Rotational levels of ¹³⁰Te³⁵Cl⁺ up to J = 80

For the ³Σ⁻ state of ¹³⁰Te³⁵Cl⁺, with electron spin ignored, let ρ = r/(2.243 Å) > 0 be the scaled bond length and z = 1 − 1/ρ. At rotational quantum number J, in cm⁻¹,

H_J = 0.1216(−d²/dρ² + J(J + 1)/ρ²) + V, V = 408400z² − 617000z³ − 688000z⁴ − 1808000z⁵ + 41000000z⁶.

The constant B = 0.1216 belongs to the reduced mass 27.552 u. V was fitted to CCSD(T)/def2-TZVPP energies from 2.05 to 2.52 Å (rms error 1 cm⁻¹ about its unrounded minimum) and made to keep a single well outside that range; the rounded numbers define H_J.

Bound the lowest eigenvalue E(J) for J ≤ 80, and the rotational constant B₀ = 0.1216⟨1/ρ²⟩ of the J = 0 state. All claims are about this model, not about experiment.

Bounds, including the coefficients of linear ones, the range of B₀'s percentage change and any figure marked "at least", are rounded outwards (lower ones down, upper ones up). Gaps and percentages come from the printed numbers.

By Sturm's theorem V ≥ 308100(z − 0.00025)² − 0.08 for all z < 1. The right side is Kratzer's potential, 308100/ρ² − 616045.9/ρ + 307945.9. Its 1/ρ² term joins the centrifugal one, leaving a Coulomb problem at any J. With g = 308100/0.1216 = 2533717.11 and n = ½ + √(g + (J + ½)²),

E(J) ≥ 308100·0.99975²·(1 − g/n²) − 0.08.

At J = 0, n = 1592.265484 and E ≥ 193.3; at J = 80, n = 1594.299660 and E ≥ 978.1. The curve 307000z², also under V and with its own g = 2524671.05, gives a lower bound β on the next level when n is raised by 1.

Trial functions ρ^p exp(−bρ) have rational moments. For J = 0 take p = 1829.1 and b = 1827, so that (3658.2 − k)⟨zᵏ⁺¹⟩ = (4.2 − 2k)⟨zᵏ⟩ + k⟨zᵏ⁻¹⟩ and ⟨z⟩ = 0.00115, ⟨z²⟩ = 0.000274124, ⟨z³⟩ = 6.43×10⁻⁷, ⟨z⁴⟩ = 2.25×10⁻⁷, ⟨z⁵⟩ = 4.70×10⁻¹⁰ and ⟨z⁶⟩ = 3.07×10⁻¹⁰. The kinetic energy is 0.1216·1827²/3657.2 = 110.984 and ⟨V⟩ = 111.952 − 0.397 − 0.155 − 0.001 + 0.013. The sum ε, rounded up below, is an upper bound, and with the variance σ² Temple's lower bound is ε − σ²/(β − ε).

J | Kratzer's bound | p | b | ε | σ² | β | Temple's bound
0 | 193.3 | 1829.1 | 1827 | 222.40 | 47.5 | 578.8 | 222.26
20 | 244.3 | 1828.4 | 1826 | 273.36 | 47.5 | 629.7 | 273.22
40 | 392.3 | 1827 | 1824 | 421.32 | 47.7 | 777.5 | 421.17
60 | 637.0 | 1824.1 | 1820 | 666.05 | 48.1 | 1022 | 665.91
80 | 978.1 | 1822.7 | 1817 | 1007.21 | 48.0 | 1362.5 | 1007.07

At J = 80 the gap between the bounds, relative to the rotational energy 784.8, is 3.7% with Kratzer's curve (200 ms) and 0.018% with Temple's (70 ms, given β). Mixing in the powers ρ^(p−2) to ρ^(p+2) gives [1007.173531, 1007.173589], or 7.4×10⁻⁶% (3 ms, given β, p and b), and with ρ^(p−4) to ρ^(p+4) the gap is 1.3×10⁻⁷% (5 ms). Those nine functions give 222.361205 ≤ E(0) ≤ 222.361206, 273.321283 ≤ E(20) ≤ 273.321284, 421.275432 ≤ E(40) ≤ 421.275433, 666.010605 ≤ E(60) ≤ 666.010606 and 1007.173580 ≤ E(80) ≤ 1007.173581.

H_J is linear in λ = J(J + 1), so E is a minimum of linear functions and concave in λ. It lies above the chord from λ = 0 to 6480, and below the line given by the J = 0 trial function, whose ⟨1/ρ²⟩ is 3654²/(3658.2·3657.2). For all 81 values of J at once,

222.361 + 0.121113λ ≤ E(J) ≤ 222.4 + 0.121355λ.

At J = 40 (λ = 1640) this reads 420.98632 ≤ E ≤ 421.4222. The chord loses 0.29 there, against 29 for Kratzer's curve.

B₀ is the slope at λ = 0, so it lies between the slopes of the chords on either side. The operator is just as well defined for the unphysical λ = ±¼. Thirteen functions give E ≥ 222.3308679418 at λ = −¼, E ≤ 222.3612051404 at 0 and E ≥ 222.3915423342 at ¼, so 0.121348775 ≤ B₀ ≤ 0.121348795. Zero-point motion thus changes the rotational constant of ¹³⁰Te³⁵Cl⁺ by −0.2066% to −0.2065%. Dunham's first-order estimate, with ω = 2√(0.1216·408400) and a₁ = −617000/408400 − 2, is B + 3B²(1 + a₁)/ω = 0.12135011, too high by at least 1.3×10⁻⁶.

Concavity also makes the rigid rotor E(0) + B₀λ an upper bound. Its certified excess, beside the usual centrifugal estimate (0.1216²/408400)λ², is:

J | excess | estimate
20 | [0.006406, 0.006417] | 0.0063868
40 | [0.097763, 0.097798] | 0.097380
60 | [0.487115, 0.487191] | 0.48500
80 | [1.52768, 1.52782] | 1.52031

At J = 80 the estimate is too low by at least 0.0073.

Gaps and ratios use the printed bounds unless stated. Intermediate decimals and uncertified values are each rounded from full precision.